Ground state of 12 particles with the Yukawa repulsion exp(−r)/r in a 2D quartic trap

12 identical classical particles move in 2 dimensions, each with the energy U = ρ⁴/4 at distance ρ from the centre. Each of the 66 pairs adds v = exp(−r)/r, with r the straight-line distance. Enclose the lowest energy E₀ over all configurations.

Bounds, including the cost of any other n, are rounded outwards (lower ones down, upper ones up). Gaps come from the printed bounds.

The tangent in r² at r = 1.67 gives v ≥ 0.2632 − 0.053959r² (rounded outwards). As Σ_pairs r² ≤ 12 Σρ², each particle is left with U − 0.647508ρ² ≥ −0.41927, and E₀ ≥ 12.33. A regular 12-gon at ρ = 1.25 has the distances 0.647, 1.25, 1.768, 2.165, 2.415, 2.5. Unrounded, they give v = 0.8092, 0.2292, 0.09657, 0.05300, 0.03701, 0.03283, with U = 0.61035, so E₀ ≤ 22.23.

The best of 600 numerical descents (3 mirror lines), with its particles grouped by ρ, and with distances and energies from the unrounded positions:
particles | ρ | azimuths φ (°) | nearest r | ΣU | Σv within
3 | 0.555 | 60 180 300 | 0.859 | 0.07102 | 1.19457
9 | 1.28 to 1.35 | 0 39 81 120 159 201 240 279 321 | 0.86 to 0.88 | 7.02732 | 5.59768
Pairs between rows add 6.37464. The total, verified and rounded up, gives E₀ ≤ 20.2653.

Let K(x, x′) = Σ_m K_m(ρ, ρ′) cos m(φ − φ′). If each K_m is a positive semidefinite form in a few functions of ρ, then Σ_ij K, with i = j included, is a sum of squares. Subtracting it and sharing the one-body terms among the pairs gives E₀ ≥ 66 min [v − 2K(x, x′) + W(x) + W(x′)] with W = [U − K(x, x)]/11. With functions adapted to the trial configuration above, a semidefinite program picks K at sampled positions, and the minimum is then bounded rigorously on small cells, and far out by the growth of U. Its dual, the relaxed optimum, is a pair distribution that no configuration need have. The table gives its (uncertified) particle count and mean ρ in zones cut midway between the rows above. Gaps are relative to 12a|v′(a)| = 11.0, with a = 0.859 the median nearest distance.
functions for m = 0, 1, … | relaxed optimum | lower bound | gap | seconds
3 1 1 1 | 0.77 at 0.55, 11.23 at 1.12 | 17.04 | 29% | 5.0
4 2 2 1 1 | 1.7 at 0.49, 10.3 at 1.27 | 18.92 | 12% | 6.5
5 3 3 2 2 1 1 1 | 2.6 at 0.54, 9.4 at 1.31 | 20.111 | 1.4% | 8.4
6 5 4 4 3 3 2 2 2 1 1 1 | 2.82 at 0.54, 9.18 at 1.32 | 20.2508 | 0.13% | 9.8
8 7 6 6 5 5 4 4 3 3 3 2 2 2 1 1 | 2.95 at 0.55, 9.05 at 1.33 | 20.2614 | 0.035% | 12

A harmonic costs nothing on a thin ring where its own sum vanishes. On the trial's largest row, the unrounded angles give Σ_ij cos m(φ − φ′) = 0, 0, 0.08, 0, 0, 0.3, 0, 0, 79.55, 0, 0, 1.44, 0, 0 for m = 1 to 14. Most of the best kernel's gap of 0.0039 is lost in passing from sampled positions to whole cells.

The number n of particles with ρ < 0.9375 is 3 in the trial and 2.95 in the best kernel's relaxed optimum. Once n is fixed, pairs with two, one or no particles there can have separate minima. For n = 3 a new kernel gives 3 × 0.3226355 + 27 × 0.3089118 + 36 × 0.3042222 ≥ 20.2605. One more kernel is made for n = 0 to 2 together and one for n = 4 to 12 together (42 s in all), and each n takes the best bound from any kernel, the earlier ones included:
n | E, at least
0 | 20.6321
1 | 20.5100
2 | 20.3425
3 | 20.2614
4 | 20.3987
5 | 20.5567
6 to 12 | 20.7103
Every ground state thus has n = 3, and any other n costs at least 0.077 more. In all, 20.2614 ≤ E₀ ≤ 20.2653, a gap of 0.035% against the tangent's 72%.